Consistent marginals for a spin-(1, ½, ½) Heisenberg strip with three sites, one triangle and three squares per cell

Each cell n ∈ ℤ has spins aₙ, bₙ and cₙ of lengths 1, ½ and ½ (ħ = 1), and

H = Σₙ [aₙ·bₙ + 0.5 (aₙ·cₙ + cₙ·aₙ₊₁) + aₙ·bₙ₊₁ + bₙ·cₙ + cₙ·aₙ₊₂].

Bound the ground-state energy per cell, e, by requiring a cluster's density matrix to look translation invariant.

Gaps and percentages come from the printed, rounded numbers, unless stated otherwise.

On the consecutive sites c₁, a₂, b₂, c₂, a₃, b₃ (written c₁…b₃), sharing each term equally among its copies gives

K = (1/2) (a₂·b₂ + a₃·b₃ + a₂·c₂) + a₂·b₃ + b₂·c₂ + (1/4) (c₁·a₂ + c₂·a₃) + c₁·a₃,

whose translates add up to H. The lowest sectors of K begin at −2.972 for total spin 0 (6 multiplets), −3.00224 for 1 (13) and −1.698 for 2 (11). So e ≥ −3.0023 (bounds are verified and rounded outwards). Averaged over translations, the true state has the same reduced density matrix (marginal) on c₁a₂b₂ and c₂a₃b₃, and minimizing ⟨K⟩ under that condition raises the bound to −2.9632. To see what matters, each row below requires one more operator to have the same mean on all its copies in the cluster. Each was picked for its gain and simplicity, from up to 13 tried at that step.

operator | copies' means in the previous optimal density matrix | e ≥ | part of the full gain so far | lost if only this row is dropped (from unrounded values)
aₙ·bₙ | 0.20, −0.49 | −2.9842 | 46% | 19%
cₙ·aₙ₊₁ | −0.36, −0.61 | −2.9673 | 90% | 7%
cₙ·bₙ₊₁ | 0.056, 0.085 | −2.9648 | 96% | 10%
{cₙ·aₙ₊₁, aₙ₊₁·bₙ₊₁} (anticommutator) | 0.284, 0.241 | −2.9632 | 100% | 4%

The multipliers of these conditions add terms that cancel between translates. Rounded, they give the certificate

K′ = 0.61 a₂·b₂ + 0.39 a₃·b₃ + 0.5 a₂·c₂ + a₂·b₃ + b₂·c₂ + 0.33 c₁·a₂ + 0.17 c₂·a₃ + c₁·a₃ − 0.25 c₁·b₂ + 0.25 c₂·b₃ + 0.07 {c₁·a₂, a₂·b₂} − 0.07 {c₂·a₃, a₃·b₃}.

The lowest sectors of K′ begin at −2.960 for total spin 0, −2.96534 for 1 and −1.661 for 2. So e ≥ −2.9654. The last row's −2.9632 uses the multipliers before rounding, in a separate certificate.

Matrix-product states of bond dimension χ give e ≤ −2.060 (χ = 2), −2.281 (χ = 4), −2.551 (χ = 8), −2.562 (χ = 16) and −2.568 (χ = 32). The best product state found has −1.780, so the correlation energy is about 0.788. The table's three lower bounds impose no condition, equal means for the terms of H, and equal marginals. The gap from the third to −2.568 is given relative to the correlation energy.

best cluster tried of each length | states | no condition | terms of H | marginals | gap | time
c₁…b₃ | 144 | −3.0023 | −2.9673 | −2.9632 | 50% | 0.1 s
a₁…a₃ | 432 | −3.010 | −2.732 | −2.725 | 20% | 0.2 s
c₁…a₄ | 864 | −2.946 | −2.711 | −2.688 | 15% | 0.3 s
c₁…b₄ | 1728 | −2.850 | −2.669 | −2.627 | 7.5% | 0.7 s
b₁…b₄ | 3456 | −2.916 | −2.668 | −2.607 | 4.9% | 2 s

Hence −2.607 ≤ e ≤ −2.568. The lower bound comes from the marginals on b₁…b₄, by a separate certificate that is not printed. On b₁…b₄, operators outside H close 61% of the gap left at −2.668.

uncertified mean | optimum on 6 spins | on 10 | trial state
aₙ·bₙ | −0.470 | −0.583 | −0.621
aₙ·cₙ | −0.160 | −0.252 | −0.274
aₙ·bₙ₊₁ | −0.912 | −0.776 | −0.759
bₙ·cₙ | −0.350 | −0.047 | 0.019
cₙ·aₙ₊₁ | −0.400 | −0.498 | −0.520
cₙ·aₙ₊₂ | −0.952 | −0.825 | −0.811
cₙ·bₙ₊₁ | 0.067 | 0.114 | 0.140
{cₙ·aₙ₊₁, aₙ₊₁·bₙ₊₁} | 0.257 | 0.465 | 0.536

The optimum has entropy 1.88 bits on c₁…b₃ but 3.07 on c₁a₂b₂, a drop that no translation-invariant state can have. On b₁…b₄ the drop is 0.96 bits.

With coefficient g on O = aₙ·bₙ + aₙ·bₙ₊₁ + bₙ·cₙ + cₙ·aₙ₊₂, equal marginals within c₁…b₄ and freshly optimized trial states with χ ≤ 16 give:

g | e ≥ | e ≤ | product state | gap | ⟨O⟩ at the optimum | in the trial state
0.25 | −1.141 | −1.098 | −0.813 | 15% | −1.745 | −1.663
0.5 | −1.593 | −1.535 | −1.125 | 14% | −1.865 | −1.830
1 | −2.627 | −2.562 | −1.780 | 8.3% | −2.284 | −2.169
1.5 | −3.792 | −3.668 | −2.507 | 11% | −2.355 | −2.242
2 | −4.976 | −4.796 | −3.268 | 12% | −2.380 | −2.269